Closed walks for free fermions on the infinite kagome lattice

Each site has one fermion mode, and the number of particles is free. Letters name the sites of a cell, subscripts give the cell's coordinates, and H is the sum of h over all translations. Enclose the ground-state energy per cell, e₀, for
  (a) h = (a₀₀†b₀₀ + a₀₀†c₀₀ + b₀₀†c₀₀ − 2b₀₀†a₁₀ − 2c₀₀†a₀₁ − 2c₁₀†b₀₁ + h.c.)
  (b) h = (−a₀₀†b₀₀ − a₀₀†c₀₀ − b₀₀†c₀₀ − b₀₀†a₁₀ − c₀₀†a₀₁ − c₁₀†b₀₁ + h.c.)
  (c) h = (−a₀₀†b₀₀ − a₀₀†c₀₀ − b₀₀†c₀₀ − 2b₀₀†a₁₀ − 2c₀₀†a₀₁ − 2c₁₀†b₀₁ + h.c.) + a₀₀†a₀₀ + b₀₀†b₀₀ + c₀₀†c₀₀
  (d) h = (−2a₀₀†b₀₀ − 2a₀₀†c₀₀ − 2b₀₀†c₀₀ − 3b₀₀†a₁₀ − 3c₀₀†a₀₁ − 3c₁₀†b₀₁ + h.c.) + a₀₀†a₀₀ + b₀₀†b₀₀ + c₀₀†c₀₀

Bounds, including intermediate ones, are rounded outwards (lower ones down, upper ones up). Percentages come from the rounded numbers as printed.

(a) Let T be the one-particle matrix, with traces per cell. Filling its negative levels gives e₀ = (tr T − S)/2, with S = tr |T|. S is bounded through the traces of powers of T, which are sums over closed walks. Here tr T = 0. Applied to each site's unit vector, T, T² and T³ give the nonzero amplitudes (with × marking repeats)
  site a (and b, c, in another order): {−2 ×2, 1 ×2}, {−2 ×8, 1 ×2, 4 ×2, 10}, {−32 ×2, −14, −2 ×6, 2 ×10, 4 ×6, 19 ×2}
Their squared norms add up to tr T² = 3·10 = 30, tr T⁴ = 3·166 = 498 and tr T⁶ = 3·3126 = 9378. By Hölder's inequality, √((tr T²)³/tr T⁴) ≤ S ≤ √(n tr T²) for n sites. That is √(30³/498) ≤ S ≤ √(3·30), or 7.3632 ≤ S ≤ 9.4869.

By the rows' sums of absolute values, every level has a size x between 0 and 6. Sum over the levels a polynomial that is nonnegative there, and whose only odd power is x:
  (x − 3)²(6 − x)(x + 12) = −x⁴ + 99x² − 486x + 648, so S ≤ (−498 + 99·30 + 648·3)/486 = 736/81 ≤ 9.0865
  (x² − 6x + 7)²(x² + 12x + 43) = x⁶ − 51x⁴ + 1191x² − 3024x + 2107, so S ≤ (9378 − 51·498 + 1191·30 + 2107·3)/3024 = 8677/1008 ≤ 8.6082
  x(x − 4)²(6 − x)(7x² + 98x + 400) = −7x⁶ + 524x⁴ − 16192x² + 38400x, so S ≥ (7·9378 − 524·498 + 16192·30)/38400 ≥ 7.5639
Finally, e₀ = −S/2.

Hence −4.3041 ≤ e₀ ≤ −3.7819, a gap of 14% of the upper bound's depth below the spectrum's mean (at 0). A grid of wavevectors gives −4.201 (uncertified).

(b) Here tr T = 0. Applied to each site's unit vector, T, T² and T³ give the nonzero amplitudes
  site a (and b, c): {−1 ×4}, {1 ×12, 4}, {−7 ×4, −4, −2 ×10, −1 ×12}
So tr T² = 3·4 = 12, tr T⁴ = 3·28 = 84 and tr T⁶ = 3·264 = 792. By Hölder's inequality, √(12³/84) ≤ S ≤ √(3·12), or 4.5355 ≤ S ≤ 6.

Now x ≤ 4:
  (x − 2)²(4 − x)(x + 8) = −x⁴ + 44x² − 144x + 128, so S ≤ (−84 + 44·12 + 128·3)/144 = 23/4 = 5.75
  (x² − 5x + 5)²(x² + 10x + 30) = x⁶ − 35x⁴ + 575x² − 1250x + 750, so S ≤ (792 − 35·84 + 575·12 + 750·3)/1250 = 5.6016
  x(2x − 5)²(4 − x)(36x² + 324x + 845) = −144x⁶ + 4504x⁴ − 56325x² + 84500x, so S ≥ (144·792 − 4504·84 + 56325·12)/84500 ≥ 4.8711
Finally, e₀ = −S/2.

Hence −2.8008 ≤ e₀ ≤ −2.4355, a gap of 15% of the upper bound's depth below the spectrum's mean (at 0). A grid of wavevectors gives −2.645.

(c) Here tr T = 3. Applied to each site's unit vector, T, T² and T³ give the nonzero amplitudes
  site a (and b, c): {−2 ×2, −1 ×2, 1}, {−1 ×2, 2 ×8, 11}, {−26 ×2, −19 ×2, −6 ×2, −4 ×6, −2 ×6, 13}
So tr T² = 3·11 = 33, tr T⁴ = 3·155 = 465 and tr T⁶ = 3·2435 = 7305. By Hölder's inequality, √(33³/465) ≤ S ≤ √(3·33), or 8.7911 ≤ S ≤ 9.9499.

Now x ≤ 7:
  (x − 3)²(7 − x)(x + 13) = −x⁴ + 118x² − 600x + 819, so S ≤ (−465 + 118·33 + 819·3)/600 = 9.81
  (x² − 6x + 8)²(x² + 12x + 44) = x⁶ − 48x⁴ + 1200x² − 3456x + 2816, so S ≤ (7305 − 48·465 + 1200·33 + 2816·3)/3456 ≤ 9.5582
Finally, e₀ = (3 − S)/2.

Hence −3.2791 ≤ e₀ ≤ −2.8955, a gap of 8.7% of the upper bound's depth below the spectrum's mean (at 3/2). A grid of wavevectors gives −3.251.

(d) Here tr T = 3. Applied to each site's unit vector, T, T² and T³ give the nonzero amplitudes
  site a (and b, c): {−3 ×2, −2 ×2, 1}, {3 ×2, 6 ×8, 27}, {−111 ×2, −90 ×2, −30 ×2, −18 ×6, −12 ×14, 9}
So tr T² = 3·27 = 81, tr T⁴ = 3·1035 = 3105 and tr T⁶ = 3·46683 = 140049. By Hölder's inequality, √(81³/3105) ≤ S ≤ √(3·81), or 13.0826 ≤ S ≤ 15.5885.

Now x ≤ 11:
  (x − 5)²(11 − x)(x + 21) = −x⁴ + 306x² − 2560x + 5775, so S ≤ (−3105 + 306·81 + 5775·3)/2560 ≤ 15.2368
  (x² − 10x + 23)²(x² + 20x + 123) = x⁶ − 131x⁴ + 9287x² − 46000x + 65067, so S ≤ (140049 − 131·3105 + 9287·81 + 65067·3)/46000 ≤ 14.7988
Finally, e₀ = (3 − S)/2.

Hence −5.8994 ≤ e₀ ≤ −5.0413, a gap of 13% of the upper bound's depth below the spectrum's mean (at 3/2). A grid of wavevectors gives −5.702.